Smearing bounds for a quantum plasma of two species

Point charges Z fill space on a rigid background of charge density −3/(4πr_s³), with Coulomb forces, in Hartree units. We bound the ground-state energy per particle, ε, at r_s = 0.08, 0.15, 1.5 and 6.

Species | Fixed share | Z | Mass | Statistics
A | 0.7 | 4 | 1 | Fermi, two flavours
B | 0.3 | 5 | 4 | Fermi, four flavours

Bounds are rounded outwards (lower ones down, upper ones up), and each species' trial energy is rounded up. Gaps come from the printed numbers.

Following Lieb and Narnhofer, smear each charge over a radius R, with a share Q(y) of it within yR. By Newton's theorem that lowers the repulsion, and with the self-energies Z²α/R added the electrostatic energy is positive. Here α = (1 + ∫₀¹Q²/y² dy)/2. The background costs ZβR²/(2r_s³) more, with β = ∫₀¹y² dQ. The best R = r_s∛(Zα/β) bounds the potential energy by −cZ^(5/3)/r_s, where c = (3/2)∛(α²β).

(a) The density ∝ y²(1 + 5y)(1 − y³) has Q = (72/127)y⁵ + (300/127)y⁶ − (45/127)y⁸ − (200/127)y⁹, so Q²/y² = (5184/16129)y⁸ + (43200/16129)y⁹ + (90000/16129)y¹⁰ − (6480/16129)y¹¹ − (55800/16129)y¹² − (120000/16129)y¹³ + (2025/16129)y¹⁴ + (18000/16129)y¹⁵ + (40000/16129)y¹⁶. Then 2α = 1 + 576/16129 + 4320/16129 + 90000/177419 − 540/16129 − 55800/209677 − 60000/112903 + 135/16129 + 1125/16129 + 40000/274193 = 330402465/274467193, and β = 360/889 + 225/127 − 36/127 − 1800/1397 = 5913/9779. So ∛(α/β) = 0.9985 and c ≤ 0.9043.

(b) The density ∝ y³(1 + y³)(1 − y⁴) has Q = (195/118)y⁶ + (65/59)y⁹ − (117/118)y¹⁰ − (45/59)y¹³, so Q²/y² = (38025/13924)y¹⁰ + (12675/3481)y¹³ − (22815/6962)y¹⁴ + (4225/3481)y¹⁶ − (16380/3481)y¹⁷ + (13689/13924)y¹⁸ − (5850/3481)y²⁰ + (5265/3481)y²¹ + (2025/3481)y²⁴. Then 2α = 1 + 38025/153164 + 12675/48734 − 1521/6962 + 4225/59177 − 910/3481 + 13689/264556 − 1950/24367 + 5265/76582 + 81/3481 = 100738898/86575951, and β = 585/472 + 585/649 − 195/236 − 39/59 = 3393/5192. So ∛(α/β) = 0.9620 and c ≤ 0.9072.

(c) The density ∝ (1 + 5y)(1 − y⁴) has Q = (56/137)y³ + (210/137)y⁴ − (24/137)y⁷ − (105/137)y⁸, so Q²/y² = (3136/18769)y⁴ + (23520/18769)y⁵ + (44100/18769)y⁶ − (2688/18769)y⁸ − (21840/18769)y⁹ − (44100/18769)y¹⁰ + (576/18769)y¹² + (5040/18769)y¹³ + (11025/18769)y¹⁴. Then 2α = 1 + 3136/93845 + 3920/18769 + 6300/18769 − 896/56307 − 2184/18769 − 44100/206459 + 576/243997 + 360/18769 + 735/18769 = 52045744/40259505, and β = 168/685 + 140/137 − 56/411 − 84/137 = 1064/2055. So ∛(α/β) = 1.077 and c ≤ 0.9005.

The uniform ball has α = β = 3/5 and c = 9/10, the best of these. Here ⟨Z^(5/3)⟩ = 0.7 × 10.0794 + 0.3 × 14.6201 = 11.4416, which one radius for all would raise to ∛(⟨Z²⟩²⟨Z⟩) = ∛(18.7² × 4.3) = 11.4565. Ideal Fermi seas bound the kinetic energy by (0.7 × 0.329430 + 0.3 × 0.0294916)/r_s² = 0.239448/r_s². From above, fermions take the best of a Fermi sea, a polarized one and a polarized determinant of Gaussians on a bcc lattice. The species are either mixed but independent, or apart in neutral domains, and the table has each one's energy per particle.

r_s | 0.08 | 0.15 | 1.5 | 6
ε ≥, uniform balls of one radius | −91.5 | −58.10 | −6.768 | −1.712
ε ≥, (a) | −92.0 | −58.34 | −6.792 | −1.718
ε ≥, (b) | −92.4 | −58.56 | −6.814 | −1.724
ε ≥, (c) | −91.4 | −58.05 | −6.763 | −1.711
ε ≥, uniform balls with R ∝ ∛Z | −91.4 | −58.01 | −6.759 | −1.710
A mixed | 1.5 (sea) | −12.04 (sea) | −3.900 (crystal) | −1.139 (crystal)
B mixed | −71.5 (crystal) | −44.38 (crystal) | −5.607 (crystal) | −1.469 (crystal)
ε ≤, mixed | −20.4 | −21.74 | −4.412 | −1.238
A apart | 10.8 (sea) | −11.29 (sea) | −4.384 (crystal) | −1.300 (crystal)
B apart | −89.8 (crystal) | −58.46 (crystal) | −7.819 (crystal) | −2.068 (crystal)
ε ≤, apart | −19.3 | −25.44 | −5.414 | −1.530
best gap/(0.9⟨Z^(5/3)⟩/r_s) | 55% | 47% | 20% | 10%